26 + 5 unequal charges on the sphere S⁴ with the Gaussian core exp(−3r²)

31 classical particles lie on the unit sphere in ℝ⁵: 26 of kind A with charge q = 1 and 5 of kind B with charge q = 10. A pair at chord distance r has the energy qq′ times exp(−3r²). Enclose the lowest total energy E₀.

Bounds are rounded outwards (lower ones down, upper ones up). Unless stated otherwise, gaps come from the printed bounds, and shares of the gap are rounded so that they add up.

With t = x·y = 1 − r²/2, two unit charges have f(t) = exp(6t − 6). The zonal polynomials of S⁴ are P₁ = t, P₂ = (5t² − 1)/4, P₃ = (7t³ − 3t)/4, P₄ = (21t⁴ − 14t² + 1)/8, … By the addition theorem, Σ_ij z_i z_j P_k(t_ij) ≥ 0 for any weights z.

First take z = q. Then any h = Σ c_k P_k ≤ f with c₁, c₂, … ≥ 0 gives E₀ ≥ [5776c₀ − 526h(1)]/2, as Σq = 76 and Σq² = 526. That is the Delsarte–Yudin problem for M = 2888/263 ≈ 10.981 equal particles. If their low multipoles vanished, a particle's partners would have Σ t^j = M⟨t^j⟩ − 1, with the uniform average ⟨t^j⟩, that is −1, 1.1962, −1, −0.0588, … The best h of degree m touches f at the nodes t of their Gauss or Radau rule, with weights w, and proves 263 Σ w f. The table uses the unrounded t and w.
m | t (w) | f(t) | lower bound
1 | −0.100 (9.98) | 0.001359 | 3.5
2 | −1 (1.19), 0.022 (8.79) | 6.144×10⁻⁶, 0.002826 | 6.5
3 | −0.849 (1.63), 0.046 (8.35) | 1.516×10⁻⁵, 0.003274 | 7.1

A single h touches f at the same t for all pairs, whatever their charges. Instead give pairs of the kinds a and b their own h_ab = c_ab + Σ G_k[a, b] P_k ≤ f. If the matrices G_k are positive semidefinite, each multipole term T_k = ½ Σ_ij q_i q_j G_k[a_i, a_j] P_k(t_ij) is nonnegative, and E is a constant plus Σ_pairs qq′(f − h_ab) + Σ T_k. A certificate of degree 4, checked in interval arithmetic, is
h_AA = 0.024386 + 0.09161 P₁ + 0.13361 P₂ + 0.12683 P₃ + 0.06045 P₄
h_AB = 0.013102 + 0.04018 P₁ + 0.04698 P₂ + 0.0265 P₃ + 0.00144 P₄
h_BB = 0.006581 + 0.01763 P₁ + 0.01652 P₂ + 0.00554 P₃ + 0.00004 P₄
The G_k pass an exact positivity test, with determinants 6.5×10⁻⁷, 1.2×10⁻⁷, 3.9×10⁻⁷, 3.4×10⁻⁷. The constant is qq′c_ab for each pair, less ½q² Σ_k G_k[a, a] for each particle:
E₀ ≥ 325 × 0.024386 + 1300 × 0.013102 + 1000 × 0.006581 − 13 × 0.4125 − 250 × 0.03973 = 16.24405.

Semidefinite programs give the best certificates. The middle columns are the dual optimum's nearest shell with at least 0.05 partners, as t (partners), and are uncertified.
degree | A around A | A around B | B around B | lower bound | seconds
1 | 0.034 (25) | −0.068 (26) | −0.169 (4) | 4.0 | 0.08
2 | 0.239 (21.96) | 0.077 (21.04) | −0.083 (4) | 8.61 | 0.1
4 | 0.509 (11.28) | 0.193 (16.86) | −0.035 (3.65) | 16.25 | 0.2
5 | 0.53 (10.18) | 0.224 (14.27) | −0.003 (3.83) | 17.243 | 0.2
6 | 0.53 (10.18) | 0.224 (14.27) | −0.003 (3.83) | 17.243 | 0.3
10 | 0.53 (10.18) | 0.224 (14.27) | −0.003 (3.83) | 17.243 | 0.5
18 | 0.53 (10.18) | 0.224 (14.27) | −0.003 (3.83) | 17.243 | 0.8

The best of 800 numerical descents has its nearest pairs in these ranges (up to four in a row).
pairs | t (partners) | energy of all such pairs
A around A | 0.7 to 0.21 (10.31), 0.14 to −0.76 (14.38), −0.83 to −0.86 (0.31) | 8.3304
A around B | 0.31 to 0.11 (14.4), −0.002 (0.2), −0.11 (0.6), −0.24 (0.6) | 7.3432
B around B | 0.02 to −0.02 (3.6), −0.85 (0.4) | 2.2393
So 17.243 ≤ E₀ ≤ 17.913. Relative to the upper bound, the gap is 60% with a single h of degree 3, and with matrices 78% at degree 1, 52% at 2, 9.3% at 4, 3.7% at 5, 3.7% at 6, 3.7% at 10 and 3.7% at 18.

From unrounded values, the last gap comes from f − h on AB pairs (39%), f − h on AA pairs (38%), T₅ (13%), T₄ (5%) and other terms, each no larger (5% in all). In the degree-18 certificate, the top eigenvectors of G₁, G₂, …, times the charges, weight a B 4.22, 3.28, 1.8, 0.09, −1.14 times as much as an A, against the charge ratio 10.